A dodecomino in the magnetic field B = 2

· ■ ■ ■ ■
■ ■ ■ ■ ■
■ ■ ■ · ·

These unit squares have the origin at the picture's lower left corner. Bound the lowest eigenvalue λ₁ of the continuum (−i∇ − A)², with curl A = B and hard walls.

Bounds, including that on |A|, are rounded outwards (lower ones down, upper ones up). Percentages come from the printed bounds.

The flux is 2×12/2π = 3.82 quanta. Take A = B(0.1x − 0.6y + 0.8, 0.4x − 0.1y − 0.9).

hull corner | A/B | squared
(5, 1) | (0.7, 1) | 1.49
(5, 3) | (−0.5, 0.8) | 0.89
(1, 3) | (−0.9, −0.8) | 1.45
(0, 2) | (−0.4, −1.1) | 1.37
(0, 0) | (0.8, −0.9) | 1.45
(3, 0) | (1.1, 0.3) | 1.3

So |A| ≤ 1.23B, and by the triangle inequality no √λₙ moves faster than 1.23 per unit of B. If the bound so carried for level n exceeds Ritz value n − 1, Lehmann–Goerisch restores tight lower bounds below n. Each step thus spends at least one level. At B = 0, where Lehmann–Goerisch starts the chain from Liu's bound on a higher level, 2.2352 ≤ λ₁ ≤ 2.2355. Each row carries one bound to the next field, checks it against the Ritz value below it, and encloses λ₁ there.

at the old B | new B | carried bound | Ritz | λ₁
λ₂₆ ≥ 34.44 | 0.06 | (√34.44 − 0.0738)² ≥ 33.57 | λ₂₅ ≤ 32.63 | 2.235 to 2.236
λ₂₅ ≥ 32.37 | 0.14 | (√32.37 − 0.0984)² ≥ 31.25 | λ₂₄ ≤ 30.79 | 2.237 to 2.239
λ₂₃ ≥ 30.25 | 0.18 | (√30.25 − 0.0492)² ≥ 29.71 | λ₂₂ ≤ 29.20 | 2.239 to 2.240
λ₂₂ ≥ 29.00 | 0.2 | (√29.00 − 0.0246)² ≥ 28.73 | λ₂₁ ≤ 28.35 | 2.240 to 2.242
λ₂₁ ≥ 28.17 | 0.26 | (√28.17 − 0.0738)² ≥ 27.39 | λ₂₀ ≤ 27.11 | 2.244 to 2.245
λ₂₀ ≥ 26.87 | 0.36 | (√26.87 − 0.123)² ≥ 25.60 | λ₁₉ ≤ 25.34 | 2.253 to 2.254
λ₁₉ ≥ 25.18 | 0.4 | (√25.18 − 0.0492)² ≥ 24.68 | λ₁₈ ≤ 24.50 | 2.257 to 2.258
λ₁₇ ≥ 23.81 | 0.46 | (√23.81 − 0.0738)² ≥ 23.09 | λ₁₆ ≤ 22.78 | 2.264 to 2.266
λ₁₆ ≥ 22.66 | 0.6 | (√22.66 − 0.1722)² ≥ 21.05 | λ₁₅ ≤ 20.84 | 2.285 to 2.287
λ₁₅ ≥ 20.78 | 0.68 | (√20.78 − 0.0984)² ≥ 19.89 | λ₁₄ ≤ 19.80 | 2.300 to 2.301
λ₁₄ ≥ 19.63 | 0.74 | (√19.63 − 0.0738)² ≥ 18.98 | λ₁₃ ≤ 18.81 | 2.312 to 2.313
λ₁₃ ≥ 18.73 | 0.84 | (√18.73 − 0.123)² ≥ 17.68 | λ₁₂ ≤ 17.52 | 2.334 to 2.335
λ₁₂ ≥ 17.48 | 1 | (√17.48 − 0.1968)² ≥ 15.87 | λ₁₁ ≤ 15.65 | 2.374 to 2.376
λ₁₁ ≥ 15.58 | 1.1 | (√15.58 − 0.123)² ≥ 14.62 | λ₁₀ ≤ 14.55 | 2.403 to 2.405
λ₁₀ ≥ 14.49 | 1.26 | (√14.49 − 0.1968)² ≥ 13.03 | λ₉ ≤ 12.93 | 2.455 to 2.457
λ₉ ≥ 12.91 | 1.3 | (√12.91 − 0.0492)² ≥ 12.55 | λ₈ ≤ 12.38 | 2.469 to 2.471
λ₈ ≥ 12.37 | 1.46 | (√12.37 − 0.1968)² ≥ 11.02 | λ₇ ≤ 10.82 | 2.529 to 2.531
λ₇ ≥ 10.80 | 1.52 | (√10.80 − 0.0738)² ≥ 10.32 | λ₆ ≤ 10.22 | 2.554 to 2.555
λ₆ ≥ 10.15 | 1.78 | (√10.15 − 0.3198)² ≥ 8.214 | λ₅ ≤ 8.156 | 2.668 to 2.670
λ₅ ≥ 8.129 | 1.96 | (√8.129 − 0.2214)² ≥ 6.915 | λ₄ ≤ 6.849 | 2.757 to 2.759
λ₄ ≥ 6.828 | 2 | (√6.828 − 0.0492)² ≥ 6.573 | λ₃ ≤ 5.055 | 2.77850 to 2.77880

After 21 steps with 1141 quintic functions (7.0 s), 2.77850 ≤ λ₁ ≤ 2.77880, a width of 0.055% of the magnetic shift, which is about 2.77880 − 2.2352 = 0.5436. Also 3.813 ≤ λ₂ ≤ 3.815 and 5.054 ≤ λ₃ ≤ 5.055. The Landau bound λ₁ ≥ B reaches 72% of λ₁, and the diamagnetic bound, which is the field-free 2.2352, reaches 80%. Uncertified, the field-free state has the position covariance C ≈ [0.546, 0.166; 0.166, 0.292], so its shift B² det C/tr C ≈ 0.629 in the best linear gauge is 1.16 times the true one.